Relaxation rate of a kinetically constrained spin chain

In equilibrium the sites of an infinite chain independently hold 0 or 1, with probabilities 2/5 and 3/5. Site i is redrawn at rate 1 in the surroundings 0·00, 0·01, 0·11, 1·00, 1·11 (the dot is site i), and is frozen otherwise. Bound the generator's gap Δ.

All bounds are rounded outwards (lower ones down, upper ones up). The percentage width comes from the printed bounds, as does the percentage after “at least”, which is rounded down.

Minus the generator is H = Σhᵢ, where hᵢ = g(1 − average over site i), and the rate g depends on the context, which is written with a dot for that site. A site with 11 on its right is always mobile, so that string can spread to free any site, and only constants are invariant.

On 2 free sites (in parentheses) between fixed ones, the nonzero blocks of H are
0(00,01,10,11)00 (and 1 more with this spectrum): [[6,−3,−3,0], [−2,2,0,0], [−2,0,5,−3], [0,0,−2,2]]/5, characteristic polynomial x(x − 1)(5x² − 10x + 2), eigenvalues 0, (5 − √15)/5, 1, (5 + √15)/5
0(00,01,10)01 (and 1 more with this spectrum): [[6,−3,−3], [−2,2,0], [−2,0,2]]/5, eigenvalues 0, 2/5, 8/5
0(00,10)10 (and 2 more with this spectrum): [[3,−3], [−2,2]]/5, eigenvalues 0, 1
0(00,01,10,11)11: [[6,−3,−3,0], [−2,5,0,−3], [−2,0,5,−3], [0,−2,−2,4]]/5, eigenvalues 0, 1 (×2), 2
1(00,01,10,11)11: [[3,−3,0,0], [−2,5,0,−3], [0,0,3,−3], [0,−2,−2,4]]/5, characteristic polynomial x(x − 1)(5x² − 10x + 3), eigenvalues 0, (5 − √10)/5, 1, (5 + √10)/5

On 3 free sites, the slowest blocks of H are
0(000,001,010,011,100,101,110,111)00: [[9,−3,−3,0,−3,0,0,0], [−2,5,0,0,0,−3,0,0], [−2,0,5,−3,0,0,0,0], [0,0,−2,5,0,0,0,−3], [−2,0,0,0,8,−3,−3,0], [0,−2,0,0,−2,4,0,0], [0,0,0,0,−2,0,5,−3], [0,0,0,−2,0,0,−2,4]]/5, characteristic polynomial x(x − 1)(5x² − 10x + 2)(125x⁴ − 750x³ + 1550x² − 1290x + 353), eigenvalues 0, (5 − √15)/5, 0.545, 1, 1.20, …
1(000,001,010,100,101,110)01: [[9,−3,−3,−3,0,0], [−2,2,0,0,0,0], [−2,0,2,0,0,0], [−2,0,0,8,−3,−3], [0,0,0,−2,2,0], [0,0,0,−2,0,2]]/5, characteristic polynomial x(5x − 2)²(5x − 8)(5x² − 13x + 2), eigenvalues 0, (13 − √129)/10, 2/5 (×2), 8/5, (13 + √129)/10

Upper bounds. A test function Σₓe^(ikx)uₓ gives Δ ≤ f/S, its Dirichlet form over its variance, per site. Below, [w] is 1 where the string w occurs and 0 elsewhere. For u = [110] at k = π/2, f sums probability × rate × |change|² over one direction of each move that contributes: 01(1→0)00 72/3125 × 2/5 × 1; 11(1→0)00 108/3125 × 2/5 × 2; 11(1→0)11 243/3125 × 2/5 × 1. S is the Fourier sum of the covariances at all distances, and both come from unrounded values. The best few distinct bounds from each length of string, with k the best multiple of π/2 or π/3 for each u:
u | mean | covariance at distance 0, 1, … | k | S | f | Δ ≤
[0] | 2/5 | 6/25 | 0 | 6/25 | 462/3125 | 77/125
[10] | 6/25 | 114/625, −36/625 | π | 186/625 | 114/625 | 19/31
[11] | 9/25 | 144/625, 54/625 | 0 | 252/625 | 828/3125 | 23/35
[010] | 12/125 | 0.0868, −144/15625, 216/15625 | π | 2076/15625 | 1068/15625 | 89/173
[110] | 18/125 | 0.123, −324/15625, −324/15625 | π/2 | 2574/15625 | 1062/15625 | 59/143
[1101] | 54/625 | 0.0789, −0.00746, −0.00746, 0.00498 | 2π/3 | 40554/390625 | 4482/78125 | 415/751
[11010] | 108/3125 | 0.0334, −0.00119, −0.00119, −0.00119, … | π/3 | 0.036949 | 0.024607 | 0.666
[110110] | 324/15625 | 0.0203, −0.000430, −0.000430, 0.00256, … | 2π/3 | 0.027138 | 0.025812 | 0.952
Optimizing u on 2, 3, 7, 9 sites (2, 4, 64, 256 parameters, 0.4 s) gives Δ ≤ 0.593, 0.315, 0.2504, 0.2493 at k = π, 0, 0, 0.

Lower bounds. Let εₘ be the least nonzero level of m consecutive terms with the worst fixed boundary. Terms more than 2 apart commute, so their products are ≥ 0, and ‖h‖ ≤ 1. Squaring the block and adding its translates, as Knabe did, then gives Δ ≥ (mεₘ − 2²)/(m − 2), which no length below makes positive. More flexibly, a semidefinite program makes Σᵢⱼhᵢhⱼ/(m − |i − j|) − γΣhᵢ/m + Y⊗1 − 1⊗Y ≥ 0 on the block, where Y acts on the excited states of m − 1 terms, within each class of strings that they connect. Over all translates Y cancels and only distant products are missing, so H² ≥ γH and Δ ≥ γ.
m | largest matrix | εₘ ≥ | that boundary | unknowns in Y | γ | seconds
3 | 8 | 0.1642 | 1…01 | 33 | fails (≈ −0.19) | 0.04
4 | 16 | 0.1642 | 1…10 | 162 | 0.120 | 0.1
5 | 32 | 0.1688 | 1…10 | 712 | 0.221 | 0.4
6 | 64 | 0.1703 | 1…10 | 2976 | 0.2454 | 7
7 | 128 | 0.1705 | 1…10 | – | not run | 0.09
8 | 256 | 0.1705 | 1…10 | – | not run | 0.3

What mattered at m = 5. Each version of that inequality is limited by a worst block state (uncertified), whose products at distance 0, 1, … add up to about the best γ, in units of its energy. With Y = 0 it has 15, 33, 17, 35, ≈0% of its energy on successive terms, whereas Y forces equal shares.
version | % of its energy in the leading contexts | products by distance | γ
Y = 0 | 1·00: 52, 0·01: 36, 1·11: 10, 0·00: 2 | 1.000, −0.258, −1.048, 0.045, ≈0 | none
no products beyond distance 2 | 1·00: 39, 0·00: 24, 1·11: 17, 0·01: 10, the rest: 10 | 1.0000, −0.2493, −0.7185 | 0.0321
full | 1·00: 42, 1·11: 25, 0·11: 14, 0·00: 10, the rest: 9 | 1.000, −0.231, −0.613, 0.049, 0.018 | 0.221

So 0.2454 ≤ Δ ≤ 0.2493, a width of 1.6% of the upper bound. The level ε₈ ≤ 0.1706, with ≈0, ≈0, <1, 12, 38, 24, 26, ≈0% of its energy on successive terms, lies at least 30% below Δ: the ends put it inside the bulk gap.